A moment hierarchy for spins 1 on a polyhedron of 20 triangles and 3 quadrilaterals

All 15 sites have spin s = 1. H = Σ J Sᵢ·Sⱼ over 36 bonds:
J = 1 on the path 1–2–…–15, 1–4, 1–9, 1–13, 2–4, 2–9, 3–8, 3–9, 4–13, 4–14, 5–8, 5–14, 6–8, 6–14, 7–10, 7–14, 8–10, 9–11, 10–12, 10–15, 11–13, 12–15, 13–15
It has 1.4×10⁷ states and 6 site symmetries. Enclose its ground-state energy E₀.

Bounds are rounded outwards (lower ones down, upper ones up). Gaps and percentages come from the printed bounds.

Luttinger–Tisza. As a matrix, J + diag(μ) ⪰ 0 for μ = 2.16 on {1,3,5,7,11,15}, 1.35 on {2,6,12} and 2.91 on {4,8,9,10,13,14}. Then H + ½Σ μSᵢ² is a sum of squares, and E₀ ≥ −½Σ μ s(s+1) = −½(6×2.16×2 + 3×1.35×2 + 6×2.91×2) ≥ −34.470. With s² instead, unentangled states have ⟨H⟩ ≥ −17.235.

Or split H into solvable pieces and their symmetry images, and add up the minima. S(A) sums the spins on the sites A:
  0.5 S(1,2,9)² ≥ 0; likewise S(2,3,4)², S(5,6,8)², S(6,7,14)², S(10,12,15)² and S(11,12,13)²
  0.5 S(1,4,13)² ≥ 0; likewise S(3,8,9)², S(4,5,14)², S(7,8,10)², S(9,10,11)² and S(13,14,15)²
Subtract the squares' s(s+1) terms, 18×2 = 36. So E₀ ≥ −36.

From above, couple spins of sizes a and b to c (a ⊗ b → c), step by step. In a coupled state Sᵢ acts as gᵢS(A) (projection theorem), with g = 1 at first. Joining A to B adds the energy K times the product S(A)·S(B), where K = Σ J gᵢgⱼ over the bonds between them:
  Align S(1,3) to 2: g = 1/2.
  Align S(4,9) to 2: g = 1/2.
  Align S(5,7) to 2: g = 1/2.
  Align S(8,14) to 2: g = 1/2.
  Align S(10,13) to 2: g = 1/2.
  Align S(11,15) to 2: g = 1/2.
  S(1,3) with S(4,9), 2 ⊗ 2 → 1: product (2 − 6 − 6)/2 = −5, K = 4×1×(1/2)×(1/2) = 1, energy −5; g scales by 1/2 and 1/2.
  S(5,7) with S₆, 2 ⊗ 1 → 2: product (6 − 6 − 2)/2 = −1, K = 2×1×(1/2) = 1, energy −1; g scales by (6 − 1)/6 = 5/6 and 1/6.
  S(5,6,7) with S(8,14), 2 ⊗ 2 → 0: product (0 − 6 − 6)/2 = −6, K = 4×1×(5/12)×(1/2) + 2×1×(1/6)×(1/2) = 1, energy −6.
  S(1,3,4,9) with S₂, 1 ⊗ 1 → 0: product (0 − 2 − 2)/2 = −2, K = 4×1×(1/4) = 1, energy −2.
  S(10,13) with S₁₂, 2 ⊗ 1 → 2: product (6 − 6 − 2)/2 = −1, K = 2×1×(1/2) = 1, energy −1; g scales by (6 − 1)/6 = 5/6 and 1/6.
  S(10,12,13) with S(11,15), 2 ⊗ 2 → 0: product (0 − 6 − 6)/2 = −6, K = 4×1×(5/12)×(1/2) + 2×1×(1/6)×(1/2) = 1, energy −6.
So E₀ ≤ −5 − 2×1 − 2×6 − 2 = −21, with S = 0.

Matrix-product states of spin 0 keeping 10, 30, 100 and 300 multiplets (4 s) certify E₀ ≤ −22.891, −23.291, −23.410 and −23.418. From below, minimize ⟨H⟩ over moments that obey ⟨O†O⟩ ≥ 0 for O in a growing span of operators, and two commutator conditions that any ground state meets. Quadratics are Sᵢ·Sⱼ, Sᵢ×Sⱼ and the symmetric traceless tensors SᵢᵃSⱼᵇ (also with i = j). Gaps are relative to the best trial energy, −23.418:
  the identity and the 15 spins, which is Luttinger–Tisza with the best μ (21 moments, <0.1 s): E₀ ≥ −34.409, gap 47%
  + quadratics on the 36 bonds (384 moments, 0.1 s): E₀ ≥ −25.442, gap 8.6%
  + quadratics on 90 pairs within distance 2 (970 moments, 1 s): E₀ ≥ −25.022, gap 6.8%
  + quadratics on all 105 pairs (987 moments, 1 s): E₀ ≥ −24.991, gap 6.7%
  + ⟨[H, Sᵢ·Sⱼ×Sₖ]⟩ = 0 (987 moments, 1 s): E₀ ≥ −24.956, gap 6.6%
  + ⟨[O†, [H, O]]⟩ ≥ 0 (987 moments, 4 s): E₀ ≥ −24.781, gap 5.8%
So −1.6521 ≤ E₀/15 ≤ −1.5612. Entanglement gains at least −17.235 + 23.418 = 6.183, and the enclosure's width, 1.363, is 22% of that.

The quadratics gain 9.418 in reaching −24.991. That bound falls to −26.154 (12% of the gain lost) without Sᵢ·Sⱼ, falls to −30.498 (58% of the gain lost) without Sᵢ×Sⱼ and falls to −25.002 (under 1% of the gain lost) without the tensors.

Uncertified mean ⟨Sᵢ·Sⱼ⟩ in the last relaxation (trial state in brackets), for 45 of the 105 pairs:
  distance 1: −0.796 (−0.616) on 6 pairs like 1–2, −0.608 (−0.767) on 6 pairs like 1–4, −1.034 (−1.093) on 6 pairs like 1–9, −0.904 (−0.775) on 6 pairs like 1–13, −0.378 (−0.409) on 6 pairs like 2–4, −0.410 (−0.243) on 6 pairs like 4–13
  distance 2: 0.707 (0.708) on 3 pairs like 1–3
  distance 3: −0.406 (−0.529) on 6 pairs like 1–6
The pieces' gap of 54% arises as the trial state's unrounded correlations give 0.5 S(1,2,9)² ≈ 0.88 against 0 and 0.5 S(1,4,13)² ≈ 1.2 against 0.

With ⟨H⟩ at most the trial energy, quadratics and commutators certify that in any ground state ⟨Sᵢ·Sⱼ⟩, averaged over the 6 pairs like 4–13, is in [−0.769, 0.267], which leaves its sign open. Likewise S(S+1) ≤ 9.1, so the total spin is at most 2.